Glauber dynamics of a lattice gas on the square lattice

Every site of the square lattice (each site has 4 neighbours) has a particle (●) or none (○). A configuration's weight has a factor 1/4 per bond with both ends occupied and 1/3 per particle. At rate 1 each site is redrawn given the rest. Bound the generator's least nonzero decay rate Δ, for all large periodic systems whose sides are multiples of 6 cells.

All bounds and ranges are rounded outwards (lower limits down, upper ones up). The percentage width comes from the printed bounds.

Dobrushin's bound. A one-site difference between two coupled copies heals at rate 1. It spreads to a neighbour no faster than its influence, the total variation by which it changes that neighbour's law. So Δ ≥ 1 − Σ influence. Throughout, outside neighbours are treated as independent, even if shared or adjacent, which only adds cases. A site's law, as one neighbour (the partner) changes, with one row for each value of its odds:
other neighbours | odds ●:○ without the partner | P(●) if the partner is ●, ○ | influence (decimals rounded up)
●●● | 1:192 | 1/769, 1/193 | 0.0039
●●○ | 1:48 | 1/193, 1/49 | 144/9457
●○○ | 1:12 | 1/49, 1/13 | 36/637
○○○ | 1:3 | 1/13, 1/4 | 9/52
Here 1 − (4·9/52) gives Δ ≥ 4/13.

Pairs. Minus the generator is a sum H of projectors hₓ = 1 − (conditional average over site x), which commute unless adjacent, so H² ≥ H + Σ{h,h′} over bonds. Also {h,h′} ≥ −c(h + h′), with c the two sites' maximal correlation given the rest. The largest distinct values:
their odds without each other | joint weights | c²
1:3, 1:3 | [[1,12], [12,36]] | 108²/(13·48·13·48) = 81/2704
So the largest c equals the largest influence, and this gains nothing on Dobrushin.

The coefficient of h may depend on the other sites, which h leaves alone. An exact check shows {h,h′} + ah + a′h′ ≥ 0 with these a, listed by the site's odds without its partner, for partner ●, ○:
1:192 → 0.12, 0.01; 1:48 → 0.2, 0.02; 1:12 → 0.28, 0.06; 1:3 → 0.44, 0.15
Over its bonds, a site's a add up to 4·0.12 = 0.48 amid ●●●●; 0.01 + 3·0.2 = 0.61 amid ●●●○; 2·0.02 + 2·0.28 = 0.6 amid ●●○○; 3·0.06 + 0.44 = 0.62 amid ●○○○; 4·0.15 = 0.6 amid ○○○○. The largest possible sum is 0.62, so Δ ≥ 0.38.

Clusters. A semidefinite program shares the products in H² among the bonds and the connected sets of k sites, so that each set's Σb{h,h′} + Σah is ≥ 0 for every boundary. Then Δ ≥ 1 − Σa, summed over the sets that contain a site.
k | shapes | boundary cases | Δ ≥ (each a constant) | Δ ≥ (each a depends on the neighbours) | unknowns in the latter | seconds
2 | 1 | 10 | 0.307 | 0.413 | 8 | 0.02
3 | 1 | 40 | 0.363 | 0.441 | 27 | 0.07
4 | 3 | 149 | 0.412 | 0.463 | 61 | 0.9
5 | 4 | 663 | 0.456 | 0.484 | 153 | 35
Without the positive products of non-neighbours, k = 5 gives 0.432.

Upper bound. Δ ≤ ⟨H²⟩/⟨H⟩ for any test function. Take Σεₓuₓ, with u = 1, 0 on ●, ○ and ε alternating in sign. With dₓ = hₓuₓ, the ratio is 1 + 2Σ_bonds Re(ε*ε′)⟨dd′⟩/Σ_sites |ε|²⟨d²⟩. Each average lies between its extremes over all boundary conditions of a surrounding patch:
patch | ⟨d²⟩ | ⟨dd′⟩ | Δ ≤
8 sites (0.01 s) | 0.102 to 0.175 | 0.0117 to 0.0268 | 0.733
10 sites (0.01 s) | 0.102 to 0.159 | 0.0118 to 0.0249 | 0.704
14 sites (0.02 s) | 0.104 to 0.132 | 0.0119 to 0.0203 | 0.640
20 sites (0.4 s) | 0.115 to 0.131 | 0.0124 to 0.0155 | 0.622
Per cell, the last is 1 + (−4·0.0124)/(0.131). So 0.484 ≤ Δ ≤ 0.622, a width of 22% of the upper bound.